Ground-space overlaps and the gap of a qutrit chain with a matrix-product ground state

On an infinite chain with the states |0⟩, |1⟩, |2⟩, Ω has amplitudes ⋯A(s₁)A(s₂)⋯, where
A(0) = [[1,−2], [1,1]]
A(1) = [[1,2], [−2,1]]
A(2) = [[1,−1], [−1,−2]]
In H = Σhᵢ, each h projects 2 adjacent sites on the kernel of their density matrix in Ω. Bound the bulk gap Δ.

All bounds are rounded outwards (lower ones down, upper ones up). Percentages come from the printed bounds.

The entries of A(s₁)A(s₂) give the 2-site states that occur in Ω:
(1,1): −|00⟩ + 5|01⟩ + 3|02⟩ + 3|10⟩ − 3|11⟩ − |12⟩ + 3|21⟩ + 2|22⟩
(1,2): −4|00⟩ + 3|02⟩ + 4|11⟩ − 5|12⟩ − 3|20⟩ + |21⟩ + |22⟩
(2,1): 2|00⟩ − |01⟩ − |10⟩ − 4|11⟩ − 3|12⟩ − 3|20⟩ + 3|21⟩ + |22⟩
(2,2): −|00⟩ + 3|01⟩ − 3|02⟩ + 5|10⟩ − 3|11⟩ − 4|21⟩ + 5|22⟩
They span 4 of 9 dimensions. Products of length 2 span all 2×2 matrices and 3 sites have exactly 4 zero-energy states. So on any longer stretch those differ only by their end indices, and Ω is the infinite chain's only one.

Lower bounds. Let εₘ be the least nonzero level of m consecutive terms with open ends. Terms more than 1 apart commute, so their products are ≥ 0, and ‖h‖ ≤ 1. Squaring the block and adding its translates, as Knabe did, then gives Δ ≥ (mεₘ − 1)/(m − 1), which no length below makes positive. Gosset and Mozgunov's weights j(m + 1 − j) on the terms give (35/32)(ε₅ − 1/7) at m = 5. A semidefinite program also finds a γ for which H² − γH splits into positive m-term pieces and positive distant products, so Δ ≥ γ.
m | largest matrix | εₘ ≥ | Gosset–Mozgunov | unknowns in the program | γ | seconds
2 | 27 | 0.3176 | none | 15 | fails (≈ −0.079) | 0.01
3 | 81 | 0.2452 | none | 276 | 0.0784 | 0.1
4 | 243 | 0.2007 | 0.000833 | 3003 | 0.0941 | 9
5 | 729 | 0.1708 | 0.0305 | – | not run | 0.4

The transfer map E(X) = ΣA(s)XA(s)ᵀ is [[3,−1,−1,9], [−2,0,−5,2], [−2,−5,0,2], [6,1,1,6]] on X₁₁,X₁₂,X₂₁,X₂₂. From (x + 7)(x + 1)(x − 5)(x − 12) = 0 its top eigenvalue is λ = 12, with left eigenvector L = [[98,3], [3,149]] and right R = diag(1, 1). The next in modulus is −7, so the correlation length is 1.86.

Inner products of n-site ground states are entries of Eⁿ:
E²: [[67,11,11,77], [16,29,4,−16], [16,4,29,−16], [50,−5,−5,94]]
E³: [[619,−45,−45,1109], [−114,−52,−177,114], [−114,−177,−52,114], [734,69,69,994]]
E⁴: [[8691,715,715,12045], [800,1113,488,−800], [800,488,1113,−800], [7890,−85,−85,12846]]
They fix δ = ‖G_XY G_YZ − G_XYZ‖, where G projects on the zero-energy states of adjacent stretches X, Y, Z. Following Fannes, Nachtergaele and Werner, cover the chain by blocks XY of m terms, s = |X| = |Z| sites apart. Each is at least εₘ(1 − G), and those projectors add up to an operator with gap at least 1 − 2δ. Averaging over the s placements gives Δ ≥ (s/m)εₘ(1 − 2δ):
2+1+2 sites: δ ≤ 0.686, no bound
2+2+2 sites: δ ≤ 0.34, Δ ≥ (2/3)·0.2452·0.32 ≥ 0.0523
3+2+3 sites: δ ≤ 0.36, Δ ≥ (3/4)·0.2007·0.28 ≥ 0.0421
3+3+3 sites: δ ≤ 0.22, Δ ≥ (3/5)·0.1708·0.56 ≥ 0.0573
Nachtergaele's martingale method instead sorts an excitation by the leftmost site Z at which it leaves the ground space. If YZ has n sites and m terms, X is infinite and δ√n < 1, then Δ ≥ εₘ(1 − δ√n)²/m:
∞+2+1 sites: δ ≤ 0.337, δ√3 ≤ 0.584, Δ ≥ 0.3176·0.416²/2 ≥ 0.0274
∞+3+1 sites: δ ≤ 0.211, δ√4 ≤ 0.422, Δ ≥ 0.2452·0.578²/3 ≥ 0.0273
∞+4+1 sites: δ ≤ 0.115, δ√5 ≤ 0.258, Δ ≥ 0.2007·0.742²/4 ≥ 0.0276
∞+5+1 sites: δ ≤ 0.0692, δ√6 ≤ 0.17, Δ ≥ 0.1708·0.83²/5 ≥ 0.0235

One site has density matrix [[782,−446,−144], [−446,1235,−122], [−144,−122,947]]/2964. A single mode Σₓe^(ikx)(Oₓ − ⟨O⟩)Ω is orthogonal to Ω, so Δ is at most its energy f/S, where f and S are the Fourier sums over all x of ⟨O₀†HOₓ⟩ and of the connected Cₓ = ⟨O₀†Oₓ⟩. Cₓ and S come from unrounded values:
O | ⟨O⟩ | C₀, C₁, C₂ | f | k | S | Δ ≤
|0⟩⟨0| | 0.264 | 0.194, −0.00148, 0.000950 | 0.291 − 0.0116 cos k | 0 | 0.192 | 1.46
|0⟩⟨1| | −0.150 | 0.394, 0.0850, 0.0319 | 0.4776 + 0.006881 cos k | 0 | 0.6784 | 0.715
|0⟩⟨2| | −12/247 | 0.317, −0.0272, 0.0346 | 0.3864 + 0.05023 cos k | π | 0.5401 | 0.623
|1⟩⟨0| | −0.150 | 0.241, 0.0850, 0.0319 | 0.2184 + 0.01790 cos k | 0 | 0.5256 | 0.450
|1⟩⟨1| | 5/12 | 35/144, 0, 0 | 0.3441 − 0.02082 cos k | 0 | 35/144 | 1.34
|1⟩⟨2| | −61/1482 | 0.318, −0.0608, 0.0528 | 0.256 + 0.0183 cos k | π | 0.677 | 0.352
|2⟩⟨0| | −12/247 | 0.261, −0.0272, 0.0346 | 0.285 + 0.0266 cos k | π | 0.484 | 0.534
|2⟩⟨1| | −61/1482 | 0.415, −0.0608, 0.0528 | 0.4455 + 0.02790 cos k | π | 0.7739 | 0.540
|2⟩⟨2| | 0.320 | 0.217, 0.0218, −0.000709 | 0.307 − 0.0168 cos k | 0 | 0.259 | 1.13
Optimizing a plane wave of one tensor that replaces the A's on 1, 2, 3, 4, 5 sites (8, 24, 72, 216, 648 parameters, 2 s) gives Δ ≤ 0.1009, 0.0974, 0.0972, 0.0972, 0.0972 at k = π.

So 0.0941 ≤ Δ ≤ 0.0972, a width of 3.2% of the upper bound. Overlapping blocks reach 59% of the upper bound, and the martingale method 28%.